O(6) quantum rotors on the triangular tube

Each site of the infinite triangular tube (three legs, joined by a triangle of rungs at every step) has a unit vector n with 6 components, whose squared angular momentum L² has levels l(l + 4). A site has 2 leg bonds and 2 rung bonds.
H = ½ Σ L_i² − 2 Σ_leg n_i·n_j − 2 Σ_rung n_i·n_j.
Bound the ground-state energy per site, e.

Bounds are rounded outwards (lower ones down, upper ones up). Gaps come from the printed bounds.

Write the coupling as −4n·γn, where the matrix γ has 1/4 on leg bonds and 1/4 on rung bonds. Then −1 ≤ γ ≤ 1, and dropping L² gives e ≥ −4. Next give each bond the share |γ_ij| of its ends' kinetic energy. Its ground state is rotation invariant, and there it is |γ_ij| times the pendulum L² − 8 cos θ, with cos θ = n_i·n_j, which is tridiagonal on the zonal harmonics C_l, since cos θ C_l = ((l + 4)C_(l+1) + l C_(l−1))/(2l + 4). Its off-diagonal entries are negative, so putting any positive numbers in place of the C_l bounds it by the least ratio of a row's value to its C_l. Successive ratios C_l/C_(l−1) = 0.229, 0.152, 0.108, 0.0936, 1, 1, … give at least −1.838. The shares add up to ½ per site, so e ≥ −0.919.

Completing a square gives L_i² ≥ div F_i − F_i² for any tangent field F_i. For a matrix B = b(γ), let F_i be the part of (Bn)_i tangent to the sphere, and s = n_i·(Bn)_i. Then L_i² ≥ 5(B_ii − s) + s² − (Bn)_i², and s² − 5s ≥ −25/4. What is left of H is a quadratic form in unit vectors, which its extreme eigenvalue bounds, so
e ≥ (5/2) tr b − 25/8 − ½ max(b² + 8γ),
with the trace taken per site and the maximum over −1 ≤ γ ≤ 1. Closed walks, with steps u = 1/4 and v = 1/4, give tr γ² = 2u² + 2v² = 1/4, tr γ³ = 2v³ = 1/32, tr γ⁴ = 6u⁴ + 24u²v² + 6v⁴ = 9/64, tr γ⁵ = 40u²v³ + 10v⁵ = 25/512 and tr γ⁶ = 20u⁶ + 180u⁴v² + 180u²v⁴ + 22v⁶ = 201/2048, while tr γ = 0.
b = 3.05 − 1.31γ has tr b = 3.05 and b² + 8γ = 9.3025 + 0.009γ + 1.7161γ² ≤ 11.028, so e ≥ −1.014.
b = 3.08 − 1.39γ − 0.44γ² has tr b = 2.97 and b² + 8γ = 9.4864 − 0.5624γ − 0.7783γ² + 1.2232γ³ + 0.1936γ⁴ ≤ 9.563, so e ≥ −0.482.
b = 3.04 − 1.32γ − 0.41γ² − 0.2γ³ has tr b = 2.93125 and b² + 8γ = 9.2416 − 0.0256γ − 0.7504γ² − 0.1336γ³ + 0.6961γ⁴ + 0.164γ⁵ + 0.04γ⁶ ≤ 9.242, so e ≥ −0.418.
The spherical model's b = √(8.735 − 8γ) has tr b ≥ 2.8492 by Gauss quadrature, so e ≥ −0.370.

From above, independent rotors with |ψ|² = exp(κ cos θ) have ⟨cos θ⟩ = m(κ) = I₃(κ)/I₂(κ) and energy (5/8)κm − 4m². At κ = 1.3, m = 0.2094 and e ≤ −0.005. Let h = 8γn. The Jastrow state |ψ|² = exp(½β Σ n·h) has, by parts, the energy ((5/8)β − ½)⟨n·h⟩. Take β = 0.35. Given the neighbours, n·h has the mean |h|m(β|h|). As m(x)/x falls, |h| ≤ 8, and ⟨h²⟩ ≥ 16 by Griffiths' inequality, ⟨n·h⟩ ≥ 2m(2.8) ≥ 0.8119, and e ≤ −0.228. Let |ψ|² be the distribution of the directions of Gaussian vectors, each component with covariance R = (8 + 1.9 − 8γ)^(−1/2). Their correlation ρ ≥ 0.1360 and 0.1557 across bonds gives ⟨n_i·n_j⟩ = (75π/256)ρ ₂F₁(½, ½; 4; ρ²) ≥ 0.1253 and 0.1435. The kinetic energy is ⅛ of the Fisher information under rotations, which forgetting the lengths can't raise. So it is at most (15/4)(R_ii (R⁻¹)_ii − 1) ≤ 0.2875, and e ≤ 0.2875 − 2 × 0.1253 − 2 × 0.1435 ≤ −0.250.

The table collects the lower bounds, by the degree of b. Gaps to −0.250 are relative to the best trial state's |e|, 0.250.
method | e ≥ | gap | seconds
single bonds | −0.919 | 268% | –
degree 1 | −1.014 | 306% | 0.009
degree 2 | −0.482 | 93% | 0.009
degree 3 | −0.418 | 67% | 0.01
degree 5 | −0.380 | 52% | 0.03
degree 8 | −0.371 | 48% | 0.04
square root | −0.370 | 48% | 0.2
So −0.370 ≤ e ≤ −0.250. Second-order perturbation theory gives −(4 + 4)/30 ≈ −0.267, which isn't excluded. Spin waves give −4 + 5/2 × 2.686 ≈ 2.72, above a trial state.

With N components, the coupling scaled as N(N − 1), and the better lower bound's gap relative to the size of the upper bound:
N | factor | e ≥ (bonds) | e ≥ (square root) | e ≤ | state | gap
2 | 1/15 | −0.0643 | −0.0448 | −0.0158 | Jastrow | 184%
3 | 0.2 | −0.190 | −0.097 | −0.046 | Jastrow | 111%
5 | 2/3 | −0.616 | −0.259 | −0.161 | Gaussian | 61%
9 | 2.4 | −2.180 | −0.822 | −0.637 | Gaussian | 29%
16 | 8 | −7.21 | −2.58 | −2.23 | Gaussian | 16%
32 | 496/15 | −29.64 | −10.24 | −9.54 | Gaussian | 7.3%